Stretching zero-point energy of gallane

Consider the 3 bonds of gallane (SMILES [GaH3]), leaving out all other motion: 1, 2 and 3 are Ga–H (1.568 Å, a = 1.39 Å⁻¹). With Δrᵢ a bond's extension and aᵢ its Morse parameter, let xᵢ = aᵢΔrᵢ ∈ ℝ, pᵢ = −i∂/∂xᵢ and yᵢ = 1 − exp(−xᵢ). Wilson's kinetic matrix and B3LYP/def2-TZVPP force constants, rounded and without couplings under 0.4%, give symmetric matrices g and f. In cm⁻¹, H = p·gp + y·fy, with

p·gp = 32.8(p₁² + p₂² + p₃²) − 0.47(p₁p₂ + p₁p₃ + p₂p₃),
y·fy = 29100(y₁² + y₂² + y₃²) + 390(y₁y₂ + y₁y₃ + y₂y₃).

Bound its lowest eigenvalue E. All claims are about this model, not about experiment.

Bounds, including any figure marked "at least" or "at most", are rounded outwards (lower ones down, upper ones up); within lower bounds, ε and d·η/2 are rounded up, and the bonds' energies down, while the full N is shrunk slightly. The percentages below come from the printed numbers.

Uncoupled, each bond would be a Morse oscillator with energy √(gᵢᵢfᵢᵢ) − gᵢᵢ/4, in all 3·968.7749 = 2906.3247. Since |2gᵢⱼpᵢpⱼ| ≤ ε(gᵢᵢpᵢ² + gⱼⱼpⱼ²) for ε = |gᵢⱼ|/√(gᵢᵢgⱼⱼ), and likewise for f, paying for the cross terms leaves the shares (0.984, 0.984, 0.984) of the gᵢᵢ and (0.986, 0.986, 0.986) of the fᵢᵢ. So E ≥ 3·954.25 = 2862.75, and with one quantum in bond 1 the next level is at least 4722.84.

Completing a square with any vector field F(x) gives p·gp ≥ div F − F·g⁻¹F. Take F = N(y − η) for a matrix N with diagonal d, so that div F = Σdᵢ(1 − yᵢ), and put η = f⁻¹d/2. What remains is a quadratic form, and

E ≥ tr N − d·η/2 whenever f − Nᵀg⁻¹N ⪰ 0.

For N = diag(976.4, 976.4, 976.4) that matrix has the pivots 31.2, 24.2, 4.73, and E ≥ 2929.2 − 24.25. The choice N = √(gf) makes the matrix vanish. Its trace is half the sum of the harmonic frequencies 1952.9, 1954.4, 1954.4, which before their rounding is at least 2930.78385. It has d = (976.93, 976.93, 976.93) and η = (0.0166, 0.0166, 0.0166), whose unrounded values give d·η/2 ≤ 24.27234. A rounded version that passes the test exactly is N = [976.92, −0.25, −0.25; −0.25, 976.92, −0.25; −0.25, −0.25, 976.92], which gives 2906.488.

From above, take the product of exp(−bᵢ(1 − mᵢ)xᵢ + bᵢyᵢ), with b = (29.79, 29.79, 29.79) and means ⟨y⟩ = m = (0.0166, 0.0166, 0.0166). Its energy is 1441.338 (kinetic) + 1440.934 (variances) + 24.379 (m·fm). Ritz's method multiplies it by polynomials in y. Each distance below is to the best opposite bound, 2906.512312 or 2906.512313, relative to the anharmonic correction 24.27234.

method | bound | distance | time
N diagonal | ≥ 2904.95 | 6.4% | 20 ms
N full (9 entries) | ≥ 2906.51151 | 0.0033% | 3 ms
degree 0 (1 function) | ≤ 2906.66 | 0.61% | 20 ms
degree 2 (10 functions) | ≤ 2906.5139 | 0.0065% | 20 ms
degree 4 (35 functions) | ≤ 2906.512314 | 8.2×10⁻⁶% | 20 ms
degree 6 (84 functions) | ≤ 2906.512313 | 4.1×10⁻⁶% | 30 ms

Temple's inequality, with the variance 3.373×10⁻⁵ at degree 6 and the next level's bound 4722.84, gives E ≥ 2906.512312. That beats the full N. So 2906.512312 ≤ E ≤ 2906.512313 for gallane, and the uncoupled value is too low by at least 0.18.

Relative to the diagonal, bonds 1 and 2 are coupled by −0.007 in g and 0.007 in f, and their y's have correlation −0.007 in the Ritz state. Ignoring it in every pair costs at most 1.6 from below (N diagonal) and at most 0.15 from above (a product).

For other masses, recalculate the full N, and the Ritz value at degree 6 with b and m adapted to the new g. A deuteron on bond 1 makes g₁₁ = 16.65 and 2629.5624 ≤ E ≤ 2629.5633.

Gaps and ratios use the printed bounds unless stated. Intermediate decimals and uncertified values are each rounded from full precision. The final lower bound is from Temple's inequality. The rounded N that is printed proves less.